Interstitial ordering on the stacked triangular lattice, with V₁, V₂ and V₃′

The infinite stacked triangular lattice consists of the integer points (x, y, z), with metric R² = x² + xy + y² + 2z². Each site has an occupation n = 0 or 1, and H = Σ V nᵢnⱼ, counting each pair once, with couplings labelled by symmetry class. The particles model guest atoms in the galleries of a layered host, ignoring any lower symmetry of the host.

class | R² | example | pairs per site
1 | 1 | (0,0,0) to (1,0,0) | 3
2 | 2 | (0,0,0) to (0,0,1) | 1
3′ | 3 | (0,0,0) to (1,1,0), Δz = 0 | 3

Bound the least energy per site E₀ at each filling θ from 0 to 1/2, for (V₁, V₂, V₃′) = (3, −1, −2), (10, −5, 1) and (10, −2, 7).

With spatial averages θ = ⟨n⟩ and P = ⟨nᵢnⱼ⟩, the energy per site is E = 3V₁P₁ + V₂P₂ + 3V₃′P₃′. An inequality that holds in every state of a small cluster can be averaged over all the cluster's symmetry images. That makes it a linear constraint on these moments in any configuration, periodic or not. Below, a, b, c, … are the values on a cluster's sites, in order, and brackets give the classes of their pairs. Coexisting domains of two structures attain the chord between their points (θ, E). Kanamori's method proves a chord to be E₀ by writing E minus the chord as a sum of nonnegative terms.

For (3, −1, −2), E = 9P₁ − P₂ − 6P₃′. A search of periodic cells suggests these structures, with moments (θ, P₁, P₂, P₃′):
I: the empty lattice; (0, 0, 0, 0); E = 0
II: particles only where x − y ≡ 0 mod 3 (3-site cell); (1/3, 0, 1/3, 1/3); E = −7/3
III: vacancies only where x − y ≡ 0 mod 3 (3-site cell); (2/3, 1/3, 2/3, 2/3); E = −5/3

On the pair a (0,0,0), b (0,0,1) [in class 2], L₁ = ⟨b(1−a)⟩ = θ − P₂ ≥ 0.
On (0,0,0), (1,1,0) [in class 3′], L₂ = ⟨b(1−a)⟩ = θ − P₃′ ≥ 0.
Chord I–II is exact, as E + 7θ = L₁ + 6L₂ + 9P₁ ≥ 0.
On the equilateral triangle a (0,0,0), b (1,0,0), c (0,1,0) [all pairs in class 1], the integer N = a+b+c has ⟨N⟩ = 3θ and ⟨N²⟩ = 3θ + 6P₁, so (N−1)(N−2) ≥ 0 gives L₃ = 1 − 3θ + 3P₁ ≥ 0.
Chord II–III is exact, as E − (2θ − 3) = L₁ + 6L₂ + 3L₃ ≥ 0.

So at chemical potential μ the ground state has θ = 1/3 for −7 < μ < 2. A linear program at fixed θ also bounds E₀, starting from the range that the one-site moment leaves each term alone (Fréchet's inequalities). At the θ of II these already give E₀ ≥ −7/3, which it attains. The L add nothing there.

For (10, −5, 1), E = 30P₁ − 5P₂ + 3P₃′. The candidates are:
I: θ = 0, E = 0
IV: particles only at (0,0,0), with periods (0,0,1), (2,0,0), (0,2,0) (4-site cell); (1/4, 0, 1/4, 0); E = −5/4
II: θ = 1/3, E = −2/3
V: particles only where y ≡ 0 mod 2 (2-site cell); (1/2, 1/6, 1/2, 1/6); E = 3

Chord I–IV is exact, as E + 5θ = 5L₁ + 30P₁ + 3P₃′ ≥ 0.
On the rhombus a (0,0,0), b (1,0,0), c (0,1,0), d (1,1,0) [ab, ac, bc, bd, cd in class 1; ad in 3′], N = a+b+c+d has ⟨N⟩ = 4θ and ⟨N²⟩ = 4θ + 10P₁ + 2P₃′, so (N−1)(N−2) ≥ 0 gives L₄ = 1 − 4θ + 5P₁ + P₃′ ≥ 0.
Chord IV–II is exact, as E − (7θ − 3) = 5L₁ + 3L₄ + 15P₁ ≥ 0.
Chord II–V is exact, as E − (22θ − 8) = 5L₁ + 5L₃ + 3L₄ ≥ 0.
So θ = 1/4 for −5 < μ < 7 and θ = 1/3 for 7 < μ < 22. At θ = 1/2 the linear program's bound, with Fréchet's inequalities always kept, drops from 3 to 2 without L₃ and 5/2 without L₄. No other single L matters there.

For (10, −2, 7), E = 30P₁ − 2P₂ + 21P₃′. The candidates are:
I: θ = 0, E = 0
IV: θ = 1/4, E = −1/2
V: θ = 1/2, E = 15/2

Chord I–IV is exact, as E + 2θ = 2L₁ + 30P₁ + 21P₃′ ≥ 0.
On the centred triangle a (1,−1,0), b (−1,0,0), c (0,0,0), d (0,1,0) [ac, bc, cd in 1; ab, ad, bd in 3′], N = a+b+c+d has ⟨N⟩ = 4θ and ⟨N²⟩ = 4θ + 6P₁ + 6P₃′, so (N−1)(N−2) ≥ 0 gives L₅ = 1 − 4θ + 3P₁ + 3P₃′ ≥ 0.
Chord IV–V is exact, as E − (32θ − 17/2) = 2L₁ + (9/4)L₄ + (25/4)L₅ ≥ 0.
So θ = 1/4 for −2 < μ < 32. At θ = 1/2 the linear program's bound drops from 15/2 to 5 without L₅. No other single L matters there.

The searches whose results were kept took 0.5 s.